Testing second-order perturbation theory for a quadratic-plus-sextic potential in three dimensions

(a) A particle in three dimensions has H = −∇² + V with V = r⁶/80 + r² (ħ²/2m = 1). E₀ is its lowest energy with angular momentum ℓ = 3. Let C be the energy through second order in P = r⁶/80. First order is too high and the second-order term is negative, which suggests E₀ ≥ C. Prove or refute this.
(b) As in (a), with V = r⁶/40 + r² and P = r⁶/40.

Bounds are rounded outwards (lower ones down, upper ones up), and in the proof C is rounded towards E₀. Gaps and percentages come from the rounded numbers as printed.

(a) Writing ψ = r³Yf(r), with Y a spherical harmonic, makes f a radial function in 9 dimensions, with ∇²f = f″ + 8f′/r and weight r⁸.

Without P the state is φ = e^(−r²/2), at energy 9. Averaging over the normalized φ², ⟨rⁿ⁺²⟩/⟨rⁿ⟩ = (n + 9)/2, so ⟨r²⟩ = 9/2, ⟨r⁴⟩ = 99/4, ⟨r⁶⟩ = 1287/8, ⟨r⁸⟩ = 19305/16, ⟨r¹⁰⟩ = 328185/32 and ⟨r¹²⟩ = 6235515/64. Then the first order is ⟨r⁶/80⟩ = 1287/640. The correction gφ solves −∇²g + 2rg′ = 1287/640 − r⁶/80, and matching powers gives g = −r⁶/960 − 13r⁴/1280 − 143r²/1280. The second order is
  ⟨g(P − 1287/640)⟩ = ⟨−r¹²/76800 − 13r¹⁰/102400 − 143r⁸/102400 + 429r⁶/204800 + 16731r⁴/819200 + 184041r²/819200⟩ = −415701/327680 − 853281/655360 − 552123/327680 + 552123/1638400 + 1656369/3276800 + 1656369/1638400 = −1967823/819200
so C = 9 + 1287/640 − 1967823/819200 < 8.609.

For real W(r), integrating ‖f′ + Wf‖² by parts gives H = A†A + U, with A = d/dr + W and U = V + div W − W², where div W = W′ + 8W/r (it is enough to treat f that vanish near r = 0). As A†A ≥ 0, E₀ ≥ inf U, and a number lies under U if the difference can be written with no negative term. With W = ar, U = r⁶/80 + (1 − a²)r² + 9a, and inf U is largest near a = 1.23. For W = 4r/3,
  div W = 12 and W² = 16r²/9
  U = r⁶/80 − 7r²/9 + 12
  U − 48/5 = r⁶/80 − 7r²/9 + 12/5 = (r² − 4)²(r²/80 + 1/90) + (4/45)(r² − 5)² ≥ 0
so E₀ ≥ 48/5 = 9.6. That exceeds C, so the claim is true here.

Upper bound. The mean energy of any trial state is at least E₀. The state f = e^(−ar²/2) has ⟨rⁿ⁺²⟩/⟨rⁿ⟩ = (n + 9)/(2a), and kinetic energy 9a/2. So ⟨H⟩ = 9a/2 + 1287/(640a³) + 9/(2a), which has a minimum near a = 1.33, and a = 11/8 gives E₀ ≤ 99/16 + 468/605 + 36/11 = 99063/9680 < 10.234.

So 9.600 ≤ E₀ ≤ 10.234, a gap of 6.2% of the height above the bottom of the well. Numerically (uncertified) E₀ ≈ 10.1851. On the same scale the lower bound misses it by 5.7%, and the upper by 0.48%. C ≈ 8.6088 lies below the numerical E₀ by 15% of that scale.

(b) Without P the state is φ = e^(−r²/2), at energy 9. Averaging over the normalized φ², ⟨rⁿ⁺²⟩/⟨rⁿ⟩ = (n + 9)/2, so ⟨r²⟩ = 9/2, ⟨r⁴⟩ = 99/4, ⟨r⁶⟩ = 1287/8, ⟨r⁸⟩ = 19305/16, ⟨r¹⁰⟩ = 328185/32 and ⟨r¹²⟩ = 6235515/64. Then the first order is ⟨r⁶/40⟩ = 1287/320. The correction gφ solves −∇²g + 2rg′ = 1287/320 − r⁶/40, and matching powers gives g = −r⁶/480 − 13r⁴/640 − 143r²/640. The second order is
  ⟨g(P − 1287/320)⟩ = ⟨−r¹²/19200 − 13r¹⁰/25600 − 143r⁸/25600 + 429r⁶/51200 + 16731r⁴/204800 + 184041r²/204800⟩ = −415701/81920 − 853281/163840 − 552123/81920 + 552123/409600 + 1656369/819200 + 1656369/409600 = −1967823/204800
so C = 9 + 1287/320 − 1967823/204800 < 3.414.

With W = ar, U = r⁶/40 + (1 − a²)r² + 9a, and inf U is largest near a = 1.35. For W = 3r/2,
  div W = 27/2 and W² = 9r²/4
  U = r⁶/40 − 5r²/4 + 27/2
  U − 10 = r⁶/40 − 5r²/4 + 7/2 = (r² − 4)²(r²/40 + 31/160) + (1/160)(r² − 8)² ≥ 0
so E₀ ≥ 10. That exceeds C, so the claim is true here.

Upper bound. The state f = e^(−ar²/2) has ⟨rⁿ⁺²⟩/⟨rⁿ⟩ = (n + 9)/(2a), and kinetic energy 9a/2. So ⟨H⟩ = 9a/2 + 1287/(320a³) + 9/(2a), which has a minimum near a = 1.49, and a = 3/2 gives E₀ ≤ 27/4 + 143/120 + 3 = 1313/120 < 10.942.

So 10.000 ≤ E₀ ≤ 10.942, a gap of 8.7% of the height above the bottom of the well. Numerically (uncertified) E₀ ≈ 10.8757. On the same scale the lower bound misses it by 8.1%, and the upper by 0.61%. C ≈ 3.4134 lies below the numerical E₀ by 69% of that scale.